The spinless Salpeter equation for two quarks of mass 5 GeV in a Coulomb-plus-square-root potential

In the continuum in three dimensions (ħ = c = 1, r in GeV⁻¹), H = 2√(p² + 25) + V(r), with V = −0.35/r + 0.7√r. Bound the lowest level E for ℓ = 0, 1 and 3. Gaps are relative to the kinetic energy, without the rest mass.

Bounds are rounded outwards (lower ones down, upper ones up). Gaps and other percentages come from the printed numbers.

Two local substitutes for the root give lower bounds. One is Herbst's inequality, which in the sector ℓ is |p| ≥ C/r with C = 2Γ(ℓ/2 + 1)²/Γ(ℓ/2 + ½)². It's applied after √(p² + 25) ≥ s|p| + 5√(1 − s²) for any s in [0, 1]. The other uses that the square root is operator monotone: for any φ(r), 25 + p² ≥ M = 25 + φ′ + (2ℓ + 2)φ/r − φ², so H ≥ V + 2√M if M ≥ 0. From above, the root lies below each tangent (25 + p² + μ²)/(2μ), which gives a Schrödinger operator, and Ritz's method can take it exactly in momentum space. All bounds are proved in interval arithmetic. Brackets show the gap to the best bound on the other side.

For ℓ = 0, where the kinetic energy is about 0.459 (uncertified):
- With C = 2/π and s = 0.34, V + 0.68C/r ≥ 0.6496, with its minimum at r ≈ 0.38, and the mass adds about 9.4043, so E ≥ 10.053 (111%).
- φ = 0.5/r gives M = 0.25/r² + 25 and E ≥ 9.717 (184%), tightest at r ≈ 0.24.
- φ = 0.1/r + 1.7r/(0.2 + r) gives M = 0.09/r² + 25 + 4.76/(0.2 + r) − 1.7r/(0.2 + r)² − 2.89r²/(0.2 + r)² and E ≥ 10.519 (9.5%), tightest at r ≈ 0.090 and 0.88.
- φ = 0.12/r + 1.9r/(0.2 + r) − 1.16r e^(−2r) gives M = 0.1056/r² + 25 + 5.244/(0.2 + r) − 1.9r/(0.2 + r)² − 3.61r²/(0.2 + r)² − 3.2016e^(−2r) + 2.32r e^(−2r) + 4.408r²e^(−2r)/(0.2 + r) − 1.3456r²e^(−4r) and E ≥ 10.547 (3.4%), tightest at r ≈ 0.18 and 1.2.
- The best φ solves a Klein–Gordon problem: a validated node count shows 25 + p² ≥ max(10.5588 − V, 0)²/4, so E ≥ 10.5588 (0.79%).
- The nonrelativistic tangent μ = 5 adds 10 to the level of p²/5 + V, at most 0.58617, so E ≤ 10.5862 (6.0%).
- The tangent μ = 5.22 adds about 10.00927 to the level of p²/5.22 + V, at most 0.56807, so E ≤ 10.5774 (4.1%).
- The radial function e^(−1.6r) has ⟨V⟩ ≈ 0.09023 and ⟨p²⟩ = 2.56, so Jensen's inequality would put its kinetic term below 10.49953. Its momentum density, ∝ p²/(p² + 2.56)⁴, gives about 10.47601, so E ≤ 10.5663 (1.6%).
- Polynomials of 4, 6 and 8 terms times e^(−3r) give E ≤ 10.562801, 10.562469 and 10.562412 (1.2 s).
So 10.5588 ≤ E ≤ 10.562412, a gap of 0.79%. The last Ritz step gained 1.6% of that.

For ℓ = 1, where the kinetic energy is about 0.355 (uncertified):
- With C = π/2 and s = 0.26, V + 0.52C/r ≥ 1.1557, with its minimum at r ≈ 1.2, and the mass adds about 9.6561, so E ≥ 10.811 (63%).
- φ = 1.5/r gives M = 2.25/r² + 25 and E ≥ 10.780 (72%), tightest at r ≈ 1.1.
- φ = 0.24/r + 2.58r/(2 + r) gives M = 0.6624/r² + 25 + 11.6616/(2 + r) − 2.58r/(2 + r)² − 6.6564r²/(2 + r)² and E ≥ 11.0309 (1.2%), tightest at r ≈ 0.89 and 2.3.
- φ = 0.12/r + 2.641r/(2 + r) + 0.571r e^(−2r) gives M = 0.3456/r² + 25 + 12.57116/(2 + r) − 2.641r/(2 + r)² − 6.974881r²/(2 + r)² + 2.71796e^(−2r) − 1.142r e^(−2r) − 3.016022r²e^(−2r)/(2 + r) − 0.326041r²e^(−4r) and E ≥ 11.0340 (0.33%), tightest at r ≈ 0.63 and 1.9.
- The best φ gives E ≥ 11.03505 (0.035%).
- The nonrelativistic tangent μ = 5 adds 10 to the level of p²/5 + V, at most 1.044909, so E ≤ 11.04491 (2.8%).
- The tangent μ = 5.18 adds about 10.006255 to the level of p²/5.18 + V, at most 1.032701, so E ≤ 11.03896 (1.1%).
- The radial function r e^(−1.4r) has ⟨V⟩ ≈ 0.6673565 and ⟨p²⟩ = 1.96, so Jensen's inequality would put its kinetic term below 10.384604. Its momentum density, ∝ p⁴/(p² + 1.96)⁶, gives about 10.3770338, so E ≤ 11.04440 (2.6%).
- Polynomials of 4, 6 and 8 terms times r e^(−3r) give E ≤ 11.0382248, 11.0351795 and 11.0351746 (1.2 s).
So 11.03505 ≤ E ≤ 11.0351746, a gap of 0.035%. The last Ritz step gained 3.9% of that.

For ℓ = 3, where the kinetic energy is about 0.377 (uncertified):
- With C = 9π/8 and s = 0.26, V + 0.52C/r ≥ 1.7009, with its minimum at r ≈ 2.6, and the mass adds about 9.65609, so E ≥ 11.356 (35%).
- φ = 4/r gives M = 12/r² + 25 and E ≥ 11.342 (39%), tightest at r ≈ 2.6.
- φ = 0.38/r + 3.274r/(5 + r) gives M = 2.5156/r² + 25 + 26.97776/(5 + r) − 3.274r/(5 + r)² − 10.719076r²/(5 + r)² and E ≥ 11.4859 (0.35%), tightest at r ≈ 2.4 and 4.5.
- φ = 0.383/r + 3.2633r/(5 + r) − 1.06e^(−2r) gives M = 2.534311/r² + 25 + 26.8700122/(5 + r) − 3.2633r/(5 + r)² − 10.64912689r²/(5 + r)² − 7.66804e^(−2r)/r + 2.12e^(−2r) + 6.918196r e^(−2r)/(5 + r) − 1.1236e^(−4r) and E ≥ 11.48704 (0.052%), tightest at r ≈ 2.4 and 4.0.
- The best φ gives E ≥ 11.487208 (0.0076%).
- The nonrelativistic tangent μ = 5 adds 10 to the level of p²/5 + V, at most 1.4960876, so E ≤ 11.496088 (2.4%).
- The tangent μ = 5.19 adds about 10.0069557 to the level of p²/5.19 + V, at most 1.4823204, so E ≤ 11.489277 (0.55%).
- The radial function r³ e^(−1.4r) has ⟨V⟩ ≈ 1.1151889 and ⟨p²⟩ = 1.96, so Jensen's inequality would put its kinetic term below 10.3846040. Its momentum density, ∝ p⁸/(p² + 1.96)¹⁰, gives about 10.3809515, so E ≤ 11.496141 (2.4%).
- Polynomials of 4, 6 and 8 terms times r³ e^(−2r) give E ≤ 11.4873614, 11.4872380 and 11.4872366 (1.2 s).
So 11.487208 ≤ E ≤ 11.4872366, a gap of 0.0076%. The last Ritz step gained 4.9% of that.

The step from ℓ = 0 to ℓ = 1 is therefore between 0.4726 and 0.4764 GeV.